Quantum bond vibrations in a C₁₇H₁₃⁻ skeleton with three six-membered rings

In a Su–Schrieffer–Heeger model without Coulomb terms, 18 π electrons in all, each of spin ½, move on 17 carbon atoms, bonded along 1–2–3–4–5–6–7–8–9–10–11–12–13–14–5, 2–17–16–15–4, 6–11. The one-electron matrix h has −t on each of the 19 bonds, and each t is the coordinate of its own untruncated oscillator, with the potential (t − 1)²/κ and the quantum ω. In units of an unstrained bond's hopping, κ = 1 and ω = 0.05. Enclose the ground energy E, counted from the free oscillators' zero-point energy.

Bounds are rounded outwards (lower ones down, upper ones up), and both terms of a bond's energy are rounded so as to lower it. The tables' gaps come from the printed numbers.

At t = 1, det(x + h) = x(x − 1)²(x + 1)²(x¹² − 17x¹⁰ + 110x⁸ − 341x⁶ + 520x⁴ − 347x² + 63). The occupied Hückel levels are −2.421, −2.117, −1.676, −1.461, −1.200, −1.000, −1.000, −0.527, 0, which before rounding give −22.802. A Lewis structure that doubles 2–17, 3–4, 5–14, 6–11, 7–8, 9–10, 12–13, 15–16, at t = 2, gives E ≤ −8·3 = −24.

At any geometry the electrons' energy is at least −tr|X| + μ, with X = h − μ, and tr|X| ≤ tr(A + XA⁻¹X)/2 for every matrix A > 0. That is quadratic in the t's, so H lies above a set of softened harmonic oscillators. For μ = 0 and a diagonal A, each atom adds −A/2. A bond gains −ct², with c the mean of 1/A on its two atoms, and its ground energy is −c/(1 − κc) + (ω/2)(√(1 − κc) − 1).
A = 2.5, as in McClelland's bound, gives E ≥ −17·1.25 − 19(0.6667 + 0.0057) = −34.0256. Better, take A = 1.8 on the one atom with one bond, 2.4 on the eleven atoms with two bonds and 2.8 on the five atoms with three bonds:
one bond of type 1–3: c = 115/252, 1 − κc = 137/252, energy −0.8395 − 0.0066
seven bonds of type 2–2: c = 5/12, 1 − κc = 7/12, energy −0.7143 − 0.006
eight bonds of type 2–3: c = 65/168, 1 − κc = 103/168, energy −0.6311 − 0.0055
three bonds of type 3–3: c = 5/14, 1 − κc = 9/14, energy −0.5556 − 0.005
So E ≥ −(1·1.8 + 11·2.4 + 5·2.8)/2 − 1·0.8461 − 7·0.7203 − 8·0.6366 − 3·0.5606 = −33.7628.

From above, relaxing the bonds to t = 1 + κp, with p the bond order, moves the levels to −3.79, −3.38, −2.74, −2.31, −1.96, −1.69, −1.56, −1.01, 0, at an elastic cost of 7.070. From the unrounded levels, that determinant gives E ≤ −29.827, and mixing in states with one phonon and one electron–hole pair gives E ≤ −29.867 (30 ms). The unrounded levels' HOMO–LUMO gap goes from 0.527 to 1.008. The tables give upper minus lower bound relative to the upper bound's gain over Hückel, here 7.065. The choice A = |X|, with μ at the Fermi level, makes the inequality exact at one geometry. At the relaxed one its diagonal is 1.41, 2.62, 1.99, 2.50, 2.40, 2.46, 2.16, 2.20, 2.21, 2.15, 2.49, 2.12, 2.22, 2.14, 2.05, 2.26, 2.04. The first two rows are worked above, and the last bound is a separate certificate with a full matrix A.
A | E ≥ | gap
a number | −34.0256 | 59%
by number of bonds | −33.7628 | 55%
|X| with every t ≈ 1.60 | no bound: the oscillators are unstable | undefined
|X| at the relaxed geometry | no bound: the oscillators are unstable | undefined
optimized (0.2 s) | −30.022 | 2.2%

The optimized A leaves frequencies of 0.16 to 0.79 times ω. Against the determinant it loses 0.195, 3.6% of that in the potential's minimum and 96.4% in zero-point energy, while the phonon admixture gains 0.040. Uncertified:
bonds | Hückel p | relaxed t | mean t in the lower bound
1–2 | 0.63 | 1.69 | 1.68
2–3 | 0.53 | 1.50 | 1.50
2–17 | 0.52 | 1.48 | 1.48
3–4 | 0.65 | 1.69 | 1.68
4–5 | 0.38 | 1.31 | 1.32
4–15 | 0.58 | 1.59 | 1.58
5–6 | 0.51 | 1.50 | 1.50
5–14 | 0.67 | 1.72 | 1.70
6–7 | 0.57 | 1.54 | 1.54
6–11 | 0.52 | 1.56 | 1.55
7–8 | 0.72 | 1.76 | 1.74
8–9 | 0.61 | 1.56 | 1.56
9–10 | 0.72 | 1.76 | 1.75
10–11 | 0.56 | 1.53 | 1.53
11–12 | 0.55 | 1.53 | 1.53
12–13 | 0.71 | 1.75 | 1.74
13–14 | 0.62 | 1.57 | 1.58
15–16 | 0.65 | 1.63 | 1.63
16–17 | 0.70 | 1.72 | 1.71

one change | range of relaxed t | E ≥, relaxed A | E ≥, optimized A | E ≤ | gap
ω = 0.03 | as above | unstable | −29.946 | −29.851 | 1.3%
ω = 0.3 | as above | unstable | −30.880 | −30.040 | 12%
ω = 0.5 | as above | unstable | −31.506 | −30.155 | 18%
ω = 1 | as above | unstable | −32.946 | −30.387 | 34%
κ = 0.1 | 1.04 to 1.07 | −23.526 | −23.526 | −23.507 | 2.7%
κ = 0.2 | 1.07 to 1.15 | −24.248 | −24.247 | −24.212 | 2.5%
κ = 0.3 | 1.11 to 1.22 | −24.970 | −24.969 | −24.917 | 2.5%
κ = 1.2 | 1.36 to 1.92 | unstable | −31.474 | −31.287 | 2.2%
κ = 1.5 | 1.42 to 2.17 | unstable | −33.667 | −33.424 | 2.3%